A moment hierarchy for spins 1 on an elongated hexagonal orthobicupola

All 36 sites have spin s = 1. H = Σ J Sᵢ·Sⱼ over 72 bonds:
J = 1 on the path 1–2–…–12, the path 13–14–…–24, the path 25–26–…–30, the path 31–32–…–36, 1–12, 1–13, 1–25, 2–14, 2–25, 3–15, 3–26, 4–16, 4–26, 5–17, 5–27, 6–18, 6–27, 7–19, 7–28, 8–20, 8–28, 9–21, 9–29, 10–22, 10–29, 11–23, 11–30, 12–24, 12–30, 13–24, 13–31, 14–31, 15–32, 16–32, 17–33, 18–33, 19–34, 20–34, 21–35, 22–35, 23–36, 24–36, 25–30, 31–36
It has 1.5×10¹⁷ states and 24 site symmetries. Enclose its ground-state energy E₀.

Bounds are rounded outwards (lower ones down, upper ones up). Gaps and percentages come from the printed bounds.

Luttinger–Tisza. The matrix J has det(x − J) = x²(x + 3)²(x + 1)²(x − 1)²(x − 3)(x − 4)(x² + x − 4)(x³ − x² − 4x + 1)²(x³ − 3x² − 2x + 1)²(x³ + 3x² − 3)²(x³ + x² − 6x − 3)². Its lowest eigenvalue is −3 (2-fold), so J + μ ⪰ 0 for μ = 3. Then H + ½Σ μSᵢ² is a sum of squares, and E₀ ≥ −½Σ μ s(s+1) = −½(36×3×2) ≥ −108.000. With s² instead, unentangled states have ⟨H⟩ ≥ −54.000.

Or split H into solvable pieces and their symmetry images, and add up the minima. S(A) sums the spins on the sites A:
  0.5 S₁·S(2,12,13,25) ≥ −0.5×1×(4 + 1) = −2.5 [24 images]
  0.5 S₂₅·S(1,2,26,30) ≥ −0.5×1×(4 + 1) = −2.5 [12 images]
Pairs in several pieces get their full J: 2×0.5 = 1 on 1–2, 1–12, 1–13, 1–25, 25–26 (and pairs equivalent by symmetry). So E₀ ≥ −24×2.5 − 12×2.5 = −90. Luttinger–Tisza's optimum would make 0.5 S₂₅·S(1,2,26,30) ≈ −3.00, below its minimum.

Singlets on 1–25, 2–14, 3–26, 4–16, 5–27, 6–18, 7–28, 8–20, 9–29, 10–22, 11–30, 12–24, 13–31, 15–32, 17–33, 19–34, 21–35, 23–36 give E₀ ≤ −18×2 = −36.

Matrix-product states of spin 0 keeping 10, 30, 100 and 300 multiplets (130 s) certify E₀ ≤ −61.948, −65.182, −67.100 and −67.709. From below, minimize ⟨H⟩ over moments that obey ⟨O†O⟩ ≥ 0 for O in a growing span of operators, and two commutator conditions that any ground state meets. Quadratics are Sᵢ·Sⱼ, Sᵢ×Sⱼ and the symmetric traceless tensors SᵢᵃSⱼᵇ (also with i = j). Gaps are relative to the best trial energy, −67.709:
  the identity and the 36 spins, which is Luttinger–Tisza with the best μ (38 moments, <0.1 s): E₀ ≥ −108.000, gap 60%
  + quadratics on the 72 bonds (554 moments, 0.4 s): E₀ ≥ −71.517, gap 5.6%
  + ⟨[H, Sᵢ·Sⱼ×Sₖ]⟩ = 0 on connected sites, where it needs no new moments (554 moments, 0.3 s): no equation qualifies yet, so no gain
  + ⟨[O†, [H, O]]⟩ ≥ 0 on bonds (563 moments, 1 s): no gain at this precision
So −1.9866 ≤ E₀/36 ≤ −1.8808. Entanglement gains at least −54 + 67.709 = 13.709, and the enclosure's width, 3.808, is 28% of that.

The quadratics gain 36.483 in reaching −71.517. That bound falls to −76.195 (13% of the gain lost) without Sᵢ·Sⱼ, falls to −96.160 (68% of the gain lost) without Sᵢ×Sⱼ and barely changes without the tensors.

Uncertified mean ⟨Sᵢ·Sⱼ⟩ in the last relaxation (trial state in brackets), for 156 of the 630 pairs:
  distance 1: −0.667 (−0.492) on 12 pairs like 1–2, −1.305 (−1.285) on 12 pairs like 1–12, −1.315 (−1.340) on 12 pairs like 1–13, −0.696 (−0.648) on 24 pairs like 1–25, −1.281 (−1.230) on 12 pairs like 25–26
  distance 2: 0.414 (0.289) on 24 pairs like 1–3, 0.558 (0.390) on 12 pairs like 1–14
  distance 3: −0.707 (−0.533) on 12 pairs like 1–4
  distance 4: 0.639 (0.487) on 24 pairs like 1–5
  distance 5: 0.213 (0.105) on 12 pairs like 1–7
The pieces' gap of 33% arises as the trial state's unrounded correlations give 0.5 S₁·S(2,12,13,25) ≈ −1.88 against −2.5 and 0.5 S₂₅·S(1,2,26,30) ≈ −1.88 against −2.5.

With ⟨H⟩ at most the trial energy, quadratics and commutators certify that in any ground state ⟨Sᵢ·Sⱼ⟩, averaged over the 12 pairs like 1–2, is in [−1.434, 0.472], which leaves its sign open. Likewise S(S+1) ≤ 129.7, so the total spin is at most 10.